Certifying the spin gap of a C₁₂H₁₂ non-Kekulé diradical with one square in the extended Hubbard model

The molecule is C₁₂H₁₂, with the SMILES [CH2]C(=C)C=C([CH2])C1=CC(=C)C1=C. Its 12 carbons, numbered in that order, have one π orbital each, and the 12 bonds are 1–2–3, 4–5–6, 7–8–9–10, 11–12, 2–4, 5–7, 7–11 and 9–11. The Hamiltonian is H = −t Σ hᵢⱼ + U Σ nᵢ↑nᵢ↓ + V Σ (nᵢ − 1)(nⱼ − 1), where hᵢⱼ = Σσ (c†ᵢσ cⱼσ + h.c.) hops along a bond. Here t = 1, U = 3 and V = 1 on the bonds, so energies are in units of t.

For 12 π electrons in this finite lattice model, E(S) is the lowest energy with total spin S. Which spin lies lowest, and by how much?

Bounds are rounded outwards (lower ones down, upper ones up). Gaps and ratios come from the rounded numbers.

The Hückel levels are ±2.406, ±1.893, ±1.341, ±0.781, ±0.469 and 0 (twice), so 12 free electrons leave an open shell, with two in the two orbitals at 0. That level is spanned by |1⟩ − |3⟩ and |1⟩ − |4⟩ + |6⟩. Atoms 1, 3, 4, 6, 7, 9 and 12 form one sublattice, against five in the other, so Ovchinnikov's rule suggests S = 1. The table has the first four of the seven possible spins.

S | multiplets | free electrons | E(S) ≤ (Lanczos vector)
0 | 226,512 | −13.78 | −8.831
1 | 382,239 | −13.78 | −9.038
2 | 196,625 | −12.84 | −8.439
3 | 44,044 | −11.28 | −7.442

The trial states suggest Δ = E(0) − E(1) ≈ 0.207, but a positive lower bound on Δ needs a lower bound on E(0) above −9.038. We minimize ⟨H⟩ over moments for which ⟨A†B⟩ is a positive semidefinite matrix, and verify the dual solution in interval arithmetic. The sector enters as ⟨A†Z⟩ = 0 for Z = Σnᵢ − 12 and the total Sᶻ − S and S⁺, which annihilate a multiplet's top state. Moments are averaged over particle–hole conjugation and the symmetry (1↔3). Rung 0 draws A and B from 1, cᵢσ, nᵢ, nᵢ↑nᵢ↓, cᵢ↑cᵢ↓ and the spins Sᵢ, and each later rung adds a family, all together with adjoints, spin-rotated images and i ↔ j.

rung | added | moments | seconds | E(0) ≥ | E(1) ≥ | Δ ≥ | Δ ≤
0 | – | 265 and 469 | 0.4 | −13.780 | −13.780 | −4.742 | 4.949
1 | nᵢ↓cᵢ↑ on the 12 atoms | 346 and 636 | 0.6 | −11.787 | −11.628 | −2.749 | 2.797
2 | c†ᵢσ cⱼσ′ and cᵢσ cⱼσ′ on the 12 bonds | 728 and 1551 | 3.7 | −9.923 | −9.828 | −0.885 | 0.997
3 | Sᶻᵢcⱼ↑ + S⁻ᵢcⱼ↓ on the 12 bonds | 1008 and 2112 | 7.5 | −9.576 | −9.568 | −0.538 | 0.737
4 | nᵢcⱼ↑ on the 12 bonds | 1448 and 3006 | 17 | −9.350 | −9.340 | −0.312 | 0.509
5 | c†ⱼ↓cᵢ↑cᵢ↓ on the 12 bonds | 2048 and 4218 | 41 | −9.284 | −9.270 | −0.246 | 0.439

No rung proves Δ > 0: the last leaves 0.453 between the bounds on E(0), which is 2.2 times the expected gap. The differences of each rung's two lower bounds, −0.159, −0.095, −0.008, −0.010 and −0.014 from rung 1 on, are only estimates, and rungs 1, 2, 3, 4 and 5 have the sign opposite to the trial states'.

Fixing Sᶻ = 0 alone could never prove this order, since the triplet has such a component too. At rung 3 the bound with no condition on the spin is −9.628, against −9.576 for S = 0.

Some uncertified moments at rung 5, beside the symmetry-averaged trial states', are:

moment | S = 0, optimum | S = 0, trial | S = 1, optimum | S = 1, trial
⟨Sᶻ₁⟩ | 0.000 | 0.000 | 0.320 | 0.349
⟨Sᶻ₂⟩ | 0.000 | 0.000 | −0.086 | −0.107
⟨Sᶻ₄⟩ | 0.000 | 0.000 | 0.216 | 0.259
⟨Sᶻ₅⟩ | 0.000 | 0.000 | −0.050 | −0.076
⟨Sᶻ₆⟩ | 0.000 | 0.000 | 0.217 | 0.243
⟨Sᶻ₇⟩ | 0.000 | 0.000 | 0.026 | 0.033
⟨Sᶻ₈⟩ | 0.000 | 0.000 | 0.002 | −0.040
⟨Sᶻ₉⟩ | 0.000 | 0.000 | 0.006 | 0.015
⟨h₁₂⟩ | 1.097 | 1.234 | 1.098 | 1.114
⟨h₂₄⟩ | 0.952 | 0.501 | 0.946 | 0.909
⟨h₄₅⟩ | 1.079 | 1.315 | 1.036 | 1.018
⟨h₅₆⟩ | 1.167 | 0.970 | 1.216 | 1.300
⟨h₅₇⟩ | 0.840 | 0.738 | 0.815 | 0.714
⟨h₇₈⟩ | 1.252 | 1.365 | 1.262 | 1.382
⟨h₇,₁₁⟩ | 0.699 | 0.634 | 0.693 | 0.635
⟨h₈₉⟩ | 0.806 | 0.728 | 0.808 | 0.719
electrons per orbital at −0.781 | 1.839 | 1.869 | 1.841 | 1.871
electrons per orbital at −0.469 | 1.727 | 1.779 | 1.706 | 1.802
electrons per orbital at 0.000 | 1.000 | 1.000 | 1.000 | 1.000
electrons per orbital at 0.469 | 0.273 | 0.221 | 0.294 | 0.198

For other values of V the first rungs give these lower bounds on Δ.

V | E(1) ≤ | E(0) ≤ | difference | rung 1 | rung 2 | rung 3
0 | −7.656 | −7.460 | 0.196 | −0.965 | −0.816 | −0.274
0.375 | −8.119 | −7.917 | 0.202 | −1.501 | −0.808 | −0.326
0.75 | −8.643 | −8.438 | 0.205 | −2.184 | −0.841 | −0.434
1.5 | −10.011 | −9.804 | 0.207 | −4.386 | −1.066 | −0.922
3 | −18.560 | −18.572 | −0.012 | −6.184 | −1.665 | −1.665